Magnetization steps of spins 3/2 on a three-armed dendrimer

All 10 sites have spin s = 3/2. H = Σ J Sᵢ·Sⱼ over 9 bonds:
J = 1 on 1–2, 1–3, 1–4, 2–5, 2–6, 3–7, 3–8, 4–9, 4–10
Bound the lowest energy E(S) of each total spin. With M the total Sᶻ, which M are provably the ground state's in H − hM?

Bounds on E(S) are rounded outwards (lower ones down, upper ones up). Gaps, steps and percentages come from the printed numbers.

The polarized state has E(15) = 9×2.25 = 20.25. A magnon Σ uᵢS⁻ᵢ lowers this by ε if εuᵢ = Σⱼ J sⱼ(uᵢ − uⱼ). Here Σⱼ J sⱼ is 4.5 on {1,2,3,4} and 1.5 on {5…10}, which leads to ε(ε − 3/2)³(ε − 3)(ε − 15/2)(ε² − 6ε + 9/4)² = 0. The largest ε is 7.5. With each spin split into 2s spins 1/2, magnons are bosons whose hard cores and SᶻSᶻ repulsion (J > 0) only raise the energy, so E(15 − k) ≥ 20.25 − 7.5k, and ε is the saturation field. A mode with this ε has u = 6 on {1}, 1 on {5…10} and −4 on {2,3,4}.

For S = 7, split H − (20/7)M into solvable pieces, whose minima add up to a lower bound. S(A) sums the spins on the sites A, and a ⊗ b → c gives the sizes of two spins and of their sum. M′ is a piece's own M:
  (16/21) S₁·S(2,3,4) is least at 3/2 ⊗ 9/2 → 3: (16/21)×(−33/4) = −44/7
  (16/21) S₂·S(5,6) − (40/21)M′ is least at 3/2 ⊗ 3 → 3/2: (16/21)×(−6) − (40/21)×(3/2) = −52/7; likewise S₃·S(7,8) and S₄·S(9,10)
  (5/21) S₂·S(1,5,6) − (20/21)M′ is least at 3/2 ⊗ 9/2 → 3: (5/21)×(−33/4) − (20/21)×3 = −135/28; likewise S₃·S(1,7,8) and S₄·S(1,9,10)
Bonds in several pieces get their full J: 16/21 + 5/21 = 1 on 1–2, 2–5 (and bonds equivalent by symmetry). The pieces' fields total 3×20/21 = 20/7 on 1; 40/21 + 20/21 = 20/7 on 2…10. The sum is −44/7 − 3×52/7 − 3×135/28 = −1205/28, so at M = S, E(S) ≥ −1205/28 + (20/7)S.

A moment bound minimizes ⟨H⟩ requiring only ⟨O†O⟩ ≥ 0 for spin polynomials O of a given degree (at degree 3, scalars and vectors on connected sites), and that S² acts as S(S+1) in the moments used. From degree 2 it also uses two facts about a sector's lowest state: ⟨[H, Sᵢ·Sⱼ×Sₖ]⟩ = 0, and ⟨[O, [H, O]]⟩ ≥ 0 for O = Σ c Sᵢ·Sⱼ. At S = 7 the sizes are 7 (<0.1 s), 86 (<0.1 s) and 168 (0.1 s) moments. Certified bounds on E(S), with the pieces retuned for each S:
S | multiplets | magnons ≥ | pieces ≥ | degree 1 ≥ | degree 2 ≥ | degree 3 ≥ | trial ≤
14 | 9 | 12.750 | 12.150 | −3.643 | 12.634 | 12.749 | 12.750
13 | 45 | 5.250 | 4.500 | −9.427 | 5.924 | 6.151 | 6.171
12 | 165 | −2.250 | −2.036 | −14.715 | 0.031 | 0.328 | 0.373
11 | 485 | −9.750 | −8.250 | −19.538 | −5.217 | −4.892 | −4.829
10 | 1197 | −17.250 | −13.272 | −23.918 | −9.946 | −9.616 | −9.541
9 | 2553 | −24.750 | −16.924 | −27.869 | −14.206 | −13.894 | −13.815
8 | 4785 | −32.250 | −20.179 | −31.404 | −18.025 | −17.752 | −17.669
7 | 7965 | −39.750 | −23.036 | −33.539 | −21.414 | −21.211 | −21.135
6 | 11,845 | −47.250 | −24.750 | −32.715 | −24.307 | −24.272 | −24.265
5 | 15,753 | −54.750 | −24.750 | −31.863 | −23.789 | −23.716 | −23.679
4 | 18,657 | −62.250 | −24.750 | −30.979 | −23.251 | −23.138 | −23.066
3 | 19,425 | −69.750 | −24.750 | −30.057 | −22.701 | −22.544 | −22.441
2 | 17,225 | −77.250 | −24.750 | −29.091 | −22.139 | −21.932 | −21.752
1 | 11,925 | −84.750 | −24.750 | −28.058 | −21.544 | −21.297 | −20.986
0 | 4269 | −92.250 | −24.750 | −26.559 | −20.878 | −20.613 | −20.289

Relative to the spectrum's width, about 20.25 + 24.265 = 44.515, the worst gaps to the trial energies are 162% for magnons (at S = 0), 10% for pieces (at S = 0), 37% for degree 1 (at S = 14), 1.3% for degree 2 (at S = 0) and 0.73% for degree 3 (at S = 0).

M = S is lowest wherever its trial energy − hS is below the lower bound − hS′ of every other spin S′. That proves these steps below saturation:
  M = 6 between h = 0 and −21.211 + 24.265 = 3.054
  M = 7 between h = −21.135 + 24.272 = 3.137 and −17.752 + 21.135 = 3.383
  M = 8 between h = −17.669 + 21.211 = 3.542 and −13.894 + 17.669 = 3.775
  M = 9 between h = −13.815 + 17.752 = 3.937 and −9.616 + 13.815 = 4.199
  M = 10 between h = −9.541 + 13.894 = 4.353 and −4.892 + 9.541 = 4.649
  M = 11 between h = −4.829 + 9.616 = 4.787 and 0.328 + 4.829 = 5.157
  M = 12 between h = 0.373 + 4.892 = 5.265 and 6.151 − 0.373 = 5.778
  M = 13 between h = 6.171 − 0.328 = 5.843 and 12.75 − 6.171 = 6.579
  M = 14 between h = 12.75 − 6.151 = 6.599 and 20.25 − 12.75 = 7.5
The widest of these, at 2/5 of the full M, spans 41% of the saturation field. With the upper and lower bounds swapped, the same test shows that S = 0, 1, 2, 3, 4 and 5 are never lowest at any h ≥ 0. The graph is bipartite, so Lieb–Mattis gives S = 6 at h = 0 without any numerics.